Two-electron density-matrix bounds for singlet ScCH with C–H at 1.6 Å, (8e, 11o)

The model geometry, chosen for the singlet, is linear, with these bond lengths in Å: Sc–C 1.82; C–H 1.11. From there C–H is set to 1.6 Å, the pieces moving rigidly. H is the Coulomb Hamiltonian of 8 electrons in the 11 natural orbitals of a ¹B₂ CASSCF/cc-pVDZ solution, with 10 inner orbitals (6 a₁, 2 b₁, 2 b₂) kept full. This finite model is defined by its integrals in double precision, and its lower bounds say nothing about the continuum.

Orbitals (C2v labels; main atomic weights; outer means beyond the valence shells):
1 (a₁): σ(Sc–C); C 2s 79%, Sc 3d 11%
2 (b₁): π(Sc–C); C 2p 61%, Sc 3d 37%
3 (a₁): σ(C–H); H 1s 47%, C 2p 46%
4 (a₁): Sc 4sσ
5 (b₂): π(Sc–C); C 2p 75%, Sc 3d 23%
6 (a₁): σ*(C–H); H 1s 48%, C 2p 31%
7 (b₁): π*(Sc–C); Sc 3d 56%, C 2p 39%
8 (a₁): σ*(Sc–C); Sc 3d 48%, C 2p 17%, non-valence 23%
9 (b₂): π*(Sc–C); Sc 3d 60%, C 2p 24%, non-valence 16%
10 (a₁): outer
11 (a₂): outer C dδ

The determinant Φ with occupations |20222000000⟩ lies at −797.8506 hartree. E is H's lowest singlet eigenvalue, in millihartree (mEh) from there, and −E will be called the correlation energy. How closely does each positivity condition bound E, and what does it forbid?

Energy bounds are rounded outwards (lower ones down, upper ones up). The gaps and percentages that follow come from the printed numbers.

⟨H⟩ is linear in the one- and two-electron density matrices (the moments), so its minimum under conditions that every state obeys is a lower bound, here certified in interval arithmetic. The minimizing moments are called the optimum. With annihilators a, occupations n = a†a and their total N, ⟨B†B⟩ ≥ 0 for any linear combination B of monomials aa (D), a†a† (Q) or a†a (G). For aaa (T1) or a†aa (T2), the three-electron terms cancel in ⟨B†B + BB†⟩ ≥ 0. The moments are spin-invariant, and obey the sum rules ⟨X(N − 8)⟩ = ⟨XS_z⟩ = 0 for X = 1 or a†a. So the 8 electrons form 10 singlet and 18 triplet pairs, and the 14 holes 28 and 63. The 1,117 distinct moments fill blocks of these sizes.
operators | A₁ | A₂ | B₁ | B₂
D, Q, spin 0 | 28 | 10 | 14 | 14
D, Q, spin 1 | 17 | 10 | 14 | 14
G, spin 0 | 45 | 20 | 28 | 28
G, spin 1 | 45 | 20 | 28 | 28
T1, spin 1/2 | 132 | 92 | 108 | 108
T1, spin 3/2 | 36 | 41 | 44 | 44
T2, spin 1/2 | 402 | 277 | 326 | 326
T2, spin 3/2 | 168 | 133 | 152 | 152

Full CI (8,120 ¹B₂ functions) gives a state Ψ with the leading weights |22211000000⟩ 0.868, |22011200000⟩ 0.036, |20211020000⟩ 0.023, |21210010100⟩ 0.012, |21111011000⟩ 0.0057, |21211010000⟩ 0.0056 and occupations 1.960, 1.904, 1.899, 0.999, 0.980, 0.098, 0.093, 0.027, 0.027, 0.007, 0.005. By symmetry Φ has no weight in it, so the correlation energy here includes a change of configuration. Another singlet lies only about 9.3 mEh higher, so an optimum may resemble a mixture of states more than Ψ. Ψ proves E ≤ −277.22 and is numerically exact, so a lower bound's gap to that is its own slack.

In the ladder, Pauli caps each spin orbital at one electron. An eigenvalue is the least value of a condition's mean square over B with coefficients of norm 1, and the last column has those below −10⁻⁵ of the next two conditions, at each optimum.
conditions | E ≥ | gap | gap over −E | seconds | eigenvalues
D | −3541 | 3263.78 | 1177% | 0.4 | Q −2.8, G −11
D+Pauli | −2751 | 2473.78 | 892% | 0.4 | Q −1.0, G −5.9
DQ | −1757 | 1479.78 | 534% | 0.5 | G −2.9, T1 −0.50
DG | −331.8 | 54.58 | 20% | 0.6 | Q −0.28, T1 −0.29
DQG | −320.8 | 43.58 | 16% | 0.7 | T1 −0.025, T2 −0.035
DQG+T1 | −309.1 | 31.88 | 11% | 1.9 | T2 −0.014
DQG+T2 | −280.33 | 3.11 | 1.1% | 18 | T1 −0.0040
DQG+T1+T2 | −280.21 | 2.99 | 1.1% | 20 | –

D alone lets orbital 3 [σ(C–H)] hold 3.75 electrons, and Pauli closes 24% of the D gap.

The D+Pauli optimum violates Q, for example on orbitals 1 [σ(Sc–C)], 3 [σ(C–H)] and 6 [σ*(C–H)]. Take B₁ = a†₁↑a†₃↑ and B₂ = a†₃↑a†₆↑.
rounded mean of | Ψ | D+Pauli
B₁†B₁ = (1−n₁↑)(1−n₃↑) = 1 − n₁↑ − n₃↑ + n₁↑n₃↑ | 0.001 | 0.427
B₂†B₂ = (1−n₃↑)(1−n₆↑) = 1 − n₃↑ − n₆↑ + n₃↑n₆↑ | 0.009 | −0.121
B₁†B₂ = (1 − n₃↑)a†₆↑a₁↑ | 0.000 | −1.020
The last column's −0.121 for B₂ is already impossible, and the cross term makes it worse. For B = B₁ + B₂, ⟨B†B⟩ = 0.427 − 0.121 − 2×1.020 = −1.734, against 0.010 in Ψ. In all, Q closes 40% of the D+Pauli gap. Imposing this 2×2 block alone gives E ≥ −2552, or 20% of the gain from Q. All of Q on these 3 orbitals gives E ≥ −2227, or 53% of that gain.

The DQ optimum violates G, for example on orbitals 1 [σ(Sc–C)], 3 [σ(C–H)] and 6 [σ*(C–H)]. Take B₁ = a†₁↑a₃↓ and B₂ = a†₁↑a₆↓.
rounded mean of | Ψ | DQ
B₁†B₁ = (1−n₁↑)n₃↓ = n₃↓ − n₁↑n₃↓ | 0.017 | −0.078
B₂†B₂ = (1−n₁↑)n₆↓ = n₆↓ − n₁↑n₆↓ | 0.003 | −0.138
B₁†B₂ = (1 − n₁↑)a†₃↓a₆↓ | 0.000 | −0.557
The last column's −0.138 for B₂ is already impossible, and the cross term makes it worse. For B = B₁ + B₂, ⟨B†B⟩ = −0.078 − 0.138 − 2×0.557 = −1.330, against 0.020 in Ψ. In all, G closes 97% of the DQ gap. Imposing this 2×2 block alone gives E ≥ −1689, or 4.7% of the gain from G. All of G on these 3 orbitals gives E ≥ −1574, or 13% of that gain.

The DG optimum violates Q, for example on orbitals 2, 5 [π(Sc–C)]. Take B₁ = a†₂↑a†₂↓ and B₂ = a†₅↑a†₅↓.
rounded mean of | Ψ | DG
B₁†B₁ = (1−n₂↑)(1−n₂↓) = 1 − n₂↑ − n₂↓ + n₂↑n₂↓ | 0.028 | −0.036
B₂†B₂ = (1−n₅↑)(1−n₅↓) = 1 − n₅↑ − n₅↓ + n₅↑n₅↓ | 0.024 | −0.062
B₁†B₂ = a₂↓a₂↑a†₅↑a†₅↓ = a†₅↑a†₅↓a₂↓a₂↑ | 0.000 | −0.178
The last column's −0.062 for B₂ is already impossible, and the cross term makes it worse. For B = B₁ + B₂, ⟨B†B⟩ = −0.036 − 0.062 − 2×0.178 = −0.454, against 0.052 in Ψ. In all, Q closes 20% of the DG gap. Imposing this 2×2 block alone gives E ≥ −328.9, or 26% of the gain from Q. All of Q on these 2 orbitals gives E ≥ −328.9, or 26% of that gain.

The DQG optimum violates T1, for example on orbitals 5 [π(Sc–C)] and 9 [π*(Sc–C)]. For B = a₉↑a₅↓a₅↑ (braces are anticommutators), {B†, B} = n₅↑n₅↓n₉↑ + (1−n₅↑)(1−n₅↓)(1−n₉↑) = 1 − n₅↑ − n₅↓ − n₉↑ + n₅↑n₅↓ + n₅↑n₉↑ + n₅↓n₉↑ has the mean 0.014 in Ψ, but −0.005 in that optimum. In all, T1 closes 27% of the DQG gap. Imposing this inequality alone gains next to nothing. All of T1 on these 2 orbitals gains next to nothing.

The DQG optimum violates T2, for example on orbitals 4 [Sc 4sσ] and 6 [σ*(C–H)]. Take B₁ = a†₆↓a₆↑a₄↓ and B₂ = a†₆↓a₄↓a₄↑.
rounded mean of | Ψ | DQG
{B₁†, B₁} = n₄↓n₆↑(1−n₆↓) + (1−n₄↓)(1−n₆↑)n₆↓ = n₆↓ + n₄↓n₆↑ − n₄↓n₆↓ − n₆↑n₆↓ | 0.009 | 0.000
{B₂†, B₂} = n₄↑n₄↓(1−n₆↓) + (1−n₄↑)(1−n₄↓)n₆↓ | 0.001 | −0.002
{B₁†, B₂} = −[n₄↓(1−n₆↓) − (1−n₄↓)n₆↓]a†₆↑a₄↑ = −(n₄↓ − n₆↓)a†₆↑a₄↑ | 0.000 | 0.005
The last column's −0.002 for B₂ is already impossible, and the cross term makes it worse. For B = B₁ − B₂, ⟨B†B + BB†⟩ = 0.000 − 0.002 − 2×0.005 = −0.012, against 0.010 in Ψ. In all, T2 closes 93% of the DQG gap. Imposing this 2×2 block alone gains next to nothing. All of T2 on these 2 orbitals gains next to nothing.

The DQG+T1 optimum violates T2, for example on orbitals 2 [π(Sc–C)] and 11 [outer C dδ]. For B = a†₁₁↓a₁₁↑a₂↑, {B†, B} = n₂↑n₁₁↑(1−n₁₁↓) + (1−n₂↑)(1−n₁₁↑)n₁₁↓ = n₁₁↓ + n₂↑n₁₁↑ − n₂↑n₁₁↓ − n₁₁↑n₁₁↓ has the mean 0.0011 in Ψ, but −0.0009 in that optimum. In all, T2 closes 91% of the DQG+T1 gap. Imposing this inequality alone gains next to nothing. All of T2 on these 2 orbitals gains next to nothing.

The optima's moments, here and above, are uncertified. In this selection, n with no arrow counts both spins, and S is an orbital's spin.
rounded mean of | Ψ | DQG+T1+T2 | DQG+T1 | DQG | DQ
n₁ | 1.960 | 1.956 | 1.949 | 1.937 | 1.001
n₂ | 1.904 | 1.862 | 1.614 | 1.617 | 1.000
n₃ | 1.899 | 1.895 | 1.872 | 1.872 | 0.991
n₄ | 0.999 | 0.999 | 0.985 | 0.976 | 0.994
n₅ | 0.980 | 1.013 | 1.264 | 1.263 | 1.029
n₆ | 0.098 | 0.102 | 0.119 | 0.122 | 0.952
n₇ | 0.093 | 0.098 | 0.090 | 0.098 | 0.973
n₈ | 0.027 | 0.029 | 0.034 | 0.037 | 0.114
n₉ | 0.027 | 0.031 | 0.052 | 0.056 | 0.887
n₁₀ | 0.007 | 0.008 | 0.013 | 0.014 | 0.053
n₁₁ | 0.005 | 0.006 | 0.010 | 0.010 | 0.006
a†₆↑a†₆↓a₃↓a₃↑ | −0.190 | −0.191 | −0.203 | −0.212 | −0.259
a†₇↑a†₇↓a₂↓a₂↑ | −0.154 | −0.153 | −0.131 | −0.139 | −0.017
a†₈↑a†₈↓a₁↓a₁↑ | −0.031 | −0.032 | −0.050 | −0.048 | 0.016
S₄·S₅ | −0.714 | −0.685 | −0.498 | −0.516 | −0.429
S₂·S₇ | −0.017 | −0.014 | −0.009 | −0.012 | 0.163

So −280.21 ≤ E ≤ −277.22.